Ising model on the triangular bilayer, with J₁, J₁′, W and h

The infinite triangular bilayer consists of the integer points (x, y, z) with z = 0 or 1, with metric R² = x² + xy + y² + z². Each site has a spin σ = ±1, and H = Σ J σᵢσⱼ + Σ W σᵢσⱼσₖ − Σ h σᵢ, counting each pair once, with couplings labelled by symmetry class. W acts on every image of the right triangle (0,0,0), (1,0,0), (0,0,1) (6 per site).

class | R² | example | pairs per site
1 | 1 | (0,0,0) to (1,0,0), Δz = 0 | 3
1′ | 1 | (0,0,0) to (0,0,1), Δz = ±1 | 1/2

Bound the ground-state energy per site, E₀, for (J₁, J₁′, W, h) = (3, −1, 1, 10), (20, −19, 4, 10) and (3, 2, −1, 1).

With spatial averages M = ⟨σ⟩, C = ⟨σᵢσⱼ⟩ and T = ⟨σᵢσⱼσₖ⟩, the energy per site is E = 3J₁C₁ + (1/2)J₁′C₁′ + 6WT − hM. An inequality that holds in every state of a small cluster can be averaged over all the cluster's symmetry images. That makes it a linear constraint on these moments in any configuration, periodic or not. Below, a, b, c, … are the values on a cluster's sites, in order, and brackets give the classes of their pairs. Each step adds a constraint that the last optimum violates, and minimizes E again. The steps were picked from a wider search, with the final certificate known.

For (3, −1, 1, 10), E = −10M + 9C₁ − (1/2)C₁′ + 6T. Term by term, E ≥ −51/2 at the moments (M, C₁, C₁′, T) = (1, −1, 1, −1).
On the pair a (0,0,0), b (1,0,0) [in class 1], L₁ = ⟨(1−a)(1−b)⟩ = 1 − 2M + C₁ ≥ 0. It was −2 at the last optimum; now linear programming gives E ≥ −31/2 at (0, −1, 1, −1).
On the equilateral triangle a (0,0,0), b (1,0,0), c (0,1,0) [all pairs in class 1], ⟨(a+b+c)²⟩ = 3 + 6C₁ ≥ 1, as the sum is odd, so L₂ = 1 + 3C₁ ≥ 0. It was −2; now E ≥ −77/6 at (1/3, −1/3, 1, −1).
On (0,0,0), (1,0,0), (0,0,1) [ac in class 1′; abc in T], ⟨(1−a)(1−b)(1+c) + (1+a)(1−b)(1−c)⟩ = 2 − 2M − 2C₁′ + 2T, so L₃ = 1 − M − C₁′ + T ≥ 0. It was −4/3; now E ≥ −73/6 at (1/3, −1/3, −1/3, −1).
On the square a (0,0,0), b (1,0,0), c (0,0,1), d (1,0,1), add these lines, whose means follow the arrows:
  ac + bd → 2C₁′
  abc + abd + acd + bcd → 4T
Over 2⁴ states the least sum is −2, so L₄ = 1 + C₁′ + 2T ≥ 0. It was −4/3; now E ≥ −175/18 at (1/3, −1/3, 1/9, −5/9).
On the tetrahedron a (0,0,0), b (1,0,0), c (0,1,0), d (0,0,1), add:
  d − (a + b + c) → −2M
  ab + ac + bc → 3C₁
  −ad → −C₁′
  abd + acd → 2T
Over 2⁴ states the least sum is −2, so L₅ = 2 − 2M + 3C₁ − C₁′ + 2T ≥ 0. It was −8/9; now E ≥ −49/6 at (1/3, −1/3, −1/3, −1/3).
The certificate is E + 49/6 = (13/4)L₁ + (1/6)L₂ + (5/4)L₄ + (7/4)L₅, in which no term is negative. From above, a search of periodic cells suggests σ = −1 only where x − y − z ≡ 0 mod 3 (6-site cell). Per cell 12 of 18 and 2 of 3 pairs are antiparallel, which matches the optimum, so E₀ = −49/6.
Relative to the ordering energy (a uniformly random configuration’s energy minus this one’s), 49/6, the gap went 212%, 90%, 57%, 49%, 19%, 0, and dropping one constraint reopens it to 53% (L₁), 4.1% (L₂), 29% (L₄) or 19% (L₅). For general couplings the multipliers are (J₁′ − 6W + 2h)/4 on L₁, (6J₁ + J₁′ − 6W − h)/6 on L₂, (J₁′ + 6W)/4 on L₄ and (6W − J₁′)/4 on L₅. Varying h alone, the proof holds for 7/2 ≤ h ≤ 11.

For (20, −19, 4, 10), E = −10M + 60C₁ − (19/2)C₁′ + 24T. With L₁ to L₅, E ≥ −87/2 at (−1, −1/3, 1, −1).
On (0,0,0), (1,0,0), (0,0,1) [ab in class 1; abc in T], ⟨(1−a)(1−b)(1+c) + (1+a)(1+b)(1+c)⟩ = 2 + 2M + 2C₁ + 2T, so L₆ = 1 + M + C₁ + T ≥ 0. It was −4/3; now E ≥ −205/6 at (−1/3, −1/3, 1, −1/3).
The certificate is E + 205/6 = (55/6)L₂ + (17/2)L₅ + 7L₆ + (1 − C₁′). Take σ = +1 only where x − y ≡ 0 mod 3 (6-site cell). Per cell 12 of 18 and 0 of 3 pairs are antiparallel, which matches the optimum, so E₀ = −205/6.
Relative to the ordering energy, 205/6, the gap went 27%, 0, and dropping one constraint reopens it to 54% (L₂), 15% (L₅) or 27% (L₆). As T = −1/3 − (5/12)L₂ + (1/4)L₅ + (1/2)L₆ − (1/4)(1 − C₁′), any configuration within ε of E₀ has −1/3 − (1/4)ε ≤ T ≤ −1/3 + (1/14)ε.

For (3, 2, −1, 1), E = −M + 9C₁ + C₁′ − 6T. With L₁ to L₆, E ≥ −31/3 at (1/3, −1/3, −1, 1).
On (0,0,0), (0,0,1) [in class 1′], L₇ = ⟨(1−a)(1−b)⟩ = 1 − 2M + C₁′ ≥ 0. It was −2/3; now E ≥ −10 at (0, −1/3, −1, 1).
On the sites of L₃, ⟨(1−a)(1−b)(1−c) + (1+a)(1−b)(1+c)⟩ = 2 − 2M + 2C₁′ − 2T, so L₈ = 1 − M + C₁′ − T ≥ 0. It was −1; now E ≥ −9 at (1/3, −1/3, 1/3, 1).
On the sites of L₄, add:
  ab + cd → 2C₁
  −(abc + abd + acd + bcd) → −4T
Over 2⁴ states the least sum is −2, so L₉ = 1 + C₁ − 2T ≥ 0. It was −4/3; now E ≥ −17/3 at (1/3, −1/3, −1/3, 1/3).
On a (0,0,0), b (1,0,0), c (0,1,0), d (0,0,1), e (1,0,1), add:
  −(a + b) − 2(c + d + e) → −8M
  6ab + 3(ac + bc) → 12C₁
  2(ad + be) → 4C₁′
  ae + bd − (cd + ce) → 0, in a further class 2, with R² = 2
  −(acd + bce) − 3(abd + abe) − 4(ade + bde) → −16T
Over 2⁵ states the least sum is −8, so L₁₀ = 2 − 2M + 3C₁ + C₁′ − 4T ≥ 0. It was −4/3; now E ≥ −16/3 at (−2/3, −1/3, −1, 1/3).
On the sites of L₇, L₁₁ = ⟨(1+a)(1+b)⟩ = 1 + 2M + C₁′ ≥ 0. It was −4/3; now E ≥ −5 at (−1/3, −1/3, −1/3, 1/3).
The certificate is E + 5 = (7/4)L₂ + (3/2)L₉ + (3/4)L₁₀ + (1/4)L₁₁. Take σ = +1 only where x − y − z ≡ 0 mod 3 (6-site cell). Per cell 12 of 18 and 2 of 3 pairs are antiparallel, which matches the optimum, so E₀ = −5.
Relative to the ordering energy, 5, the gap went 107%, 100%, 80%, 13%, 6.7%, 0, and dropping one constraint reopens it to 47% (L₂), 40% (L₉), 13% (L₁₀) or 6.7% (L₁₁). For general couplings the multipliers are (12J₁ − J₁′ + 12W − h)/12 on L₂, (−J₁′ − 6W − h)/2 on L₉, (J₁′ + h)/4 on L₁₀ and (J₁′ − h)/4 on L₁₁. Varying h alone, the proof holds for −2 ≤ h ≤ 2. Above 2 the structure is beaten by σ = −1 only where x − y ≡ 0 mod 3 (6-site cell), with moments (1/3, −1/3, 1, 1/3).

The searches whose results were kept took 0.6 s.